Eight spin-½ electrons on Haldane's sphere at 2l = 11 with Coulomb repulsion in the n = 1 level, total spin 0

N = 8 spin-½ electrons share the 12 orbitals of one Landau level on a sphere, a finite shell with l = 11/2. That is the value 2l = (3/2) N − 1 of the singlet ν = 2/3 state. With n_m the number of pairs of angular momentum 2l − m (spin triplets for odd m, singlets otherwise), and Haldane's pseudopotentials V_m as coefficients,
H = 0.7543 n₀ + 0.5303 n₁ + 0.6092 n₂ + 0.4324 n₃ + 0.3702 n₄ + 0.3348 n₅ + 0.3118 n₆ + 0.296 n₇ + 0.285 n₈ + 0.2775 n₉ + 0.2728 n₁₀ + 0.2706 n₁₁.
These are the rounded values for 1/r (in units of e²/εℓ) in the n = 1 Landau level, with r the chord in magnetic lengths ℓ and radius √(9/2). There is no neutralizing background. Bound the lowest energy E with total spin S = 0.

Bounds are rounded outwards (lower ones down, upper ones up), and the certificate's constant down. Gaps come from the printed numbers, and the shares of the excess are rounded to sum to 100%.

The 12 numbers n_m ≥ 0 sum to 28, of which S(S + 1)/2 + 3N(N − 2)/8 = 18 are triplets. Spread evenly over the pair states they give 12.628, the mean energy of all 70,785 states with S = S_z = 0. The best S = 0 vector in 11,483 occupation states (2 s) gives E ≤ 11.355. Gaps to the upper bound are given as shares of the 1.273 gained below that mean.

Minimizing ⟨H⟩ over mean n_m, under conditions that every state obeys, bounds E from below. The rank-k density multipole has the square G_k = 8 + 2 Σ R_k(m) n_m ≥ 0, where the 6j symbol in R_k(m) = 12(−1)^m{11/2 11/2 11−m; 11/2 11/2 k} makes it a polynomial in x = (11 − m)(12 − m)/71.5 − 1: R₁ = x, R₂ = (429 x² + 6 x − 143)/280. The spin density gives G′_k = 24 + 2 (Σ_triplet − 3 Σ_singlet) R_k n_m ≥ 0.
With G₁ alone, the minimum 10.878 has n₁ = 100/17, n₄ = 10 and n₅ = 206/17, where R₁ ≈ 0.538, −0.217, −0.413 and G₁ = 0.
With G₁ and G₂ alone, the minimum 11.002 has n₁ ≈ 8.78, n₄ ≈ 2.43, n₅ ≈ 9.22 and n₆ ≈ 7.57, where R₂ ≈ −0.055, −0.443, −0.259, −0.007 and G₁ = G₂ = 0.
With G₁, …, G₄ alone, the minimum 11.014 has n₁ ≈ 8.34, n₄ ≈ 4.96, n₅ ≈ 9.66, n₆ ≈ 3.75 and n₁₀ ≈ 1.29, where R₄ ≈ −0.478, 0.276, −0.087, −0.390, 0.720 and G₁ = G₂ = G₄ = 0.
With G₁, …, G₅ alone, the minimum 11.046 has n₁ ≈ 7.92, n₃ ≈ 0.298, n₄ = 10, n₅ ≈ 3.12, n₇ ≈ 6.58 and n₉ ≈ 0.0785, where R₅ ≈ −0.333, 0.168, −0.293, −0.340, 0.390, 0.007 and G₁ = G₂ = G₄ = G₅ = 0.
Each row gives the bound, and the multipole that its minimum violates most (relative to its constant term), both from unrounded n_m.
conditions | E ≥ | gap | worst multipole | time
G_k, k ≤ 1 | 10.878 | 37% | G₅ = −10 | <1 ms
G_k, k ≤ 2 | 11.002 | 28% | G₄ = −6.6 | 1 ms
G_k, k ≤ 3 | 11.002 | 28% | G₄ = −6.6 | 1 ms
G_k, k ≤ 4 | 11.014 | 27% | G₅ = −8.3 | 2 ms
G_k, k ≤ 5 | 11.046 | 24% | G′₄ = −6.1 | 2 ms
all G_k, G′_k | 11.056 | 23% | all ≥ 0 | 7 ms
Onsager's choice, subtracting the potential's own multipole expansion, gives 10.563 (gap 62%).

A rounded certificate for the full linear program subtracts
0.1031 G₁ + 0.0151 G₂ + 0.0072 G₄ + 0.0101 G₅ + 0.0016 G′₄ + 0.0031 (triplets − 18)
from H, leaving the constant −1.06660 and pair energies ≥ 0.43287. So E ≥ 28·0.43287 − 1.06660 ≥ 11.053. The best trial state's excess of 0.302 over that sits, by unrounded values, in n₂ (45%), G₂ (16%), G′₄ (12%), G₅ (11%), n₁₀ (6%) and G₄ (6%), with the other 4% in smaller terms. The unrounded certificate, which isn't printed, proves the stronger 11.056.

For cubic O, O†O + OO† has no three-body part, so it constrains the n_m too. Its positivity for O = a†a†a† (T1: 28 blocks up to 4×4, 50 ms) leaves the bound as it is. Adding O = a†a†a (T2: 33 blocks up to 12×12, 0.1 s) gives 11.173 (gap 14%). In all, 11.173 ≤ E ≤ 11.355, with the lower bound from the run with T2, whose own certificate isn't printed.

The mean n_m for m ≤ 9 at each optimum, and the structure factor from all the unrounded n_m (uncertified):
m | x | spread evenly | linear program | + T1, T2 | best trial
0 | 0.85 | 2.95 | 0 | 0.00 | 0.04
1 | 0.54 | 5.73 | 7.87 | 7.35 | 7.47
2 | 0.26 | 2.44 | 0 | 0.02 | 1.08
3 | 0.01 | 4.64 | 0.93 | 5.21 | 4.79
4 | −0.22 | 1.92 | 8.64 | 4.17 | 2.21
5 | −0.41 | 3.55 | 3.97 | 3.69 | 3.70
6 | −0.58 | 1.41 | 0.68 | 2.57 | 3.81
7 | −0.72 | 2.45 | 5.24 | 1.75 | 1.27
8 | −0.83 | 0.90 | 0.68 | 2.33 | 1.99
9 | −0.92 | 1.36 | 0 | 0.00 | 0.68
G_k/8 for k = 1, …, 11, linear program: 0, 0, 1.49, 0, 0, 0.19, 1.17, 1.99, 1.00, 0.47, 0.83.
+ T1, T2: 0.00, 0.16, 0.92, 0.47, 0.28, 0.32, 0.66, 0.91, 0.81, 1.02, 1.35.
Best trial: 0.00, 0.40, 0.68, 0.30, 0.41, 0.70, 0.61, 0.59, 0.92, 1.14, 1.23.

The same conditions, spin by spin:
S | E ≥ | E ≤
0 | 11.173 | 11.355
1 | 11.162 | 11.347
2 | 11.157 | 11.321
3 | 11.158 | 11.291
4 | 11.178 | 11.225
No spin is excluded for the ground state. A Zeeman term −B S_z forces S = 4 when B > 0.067.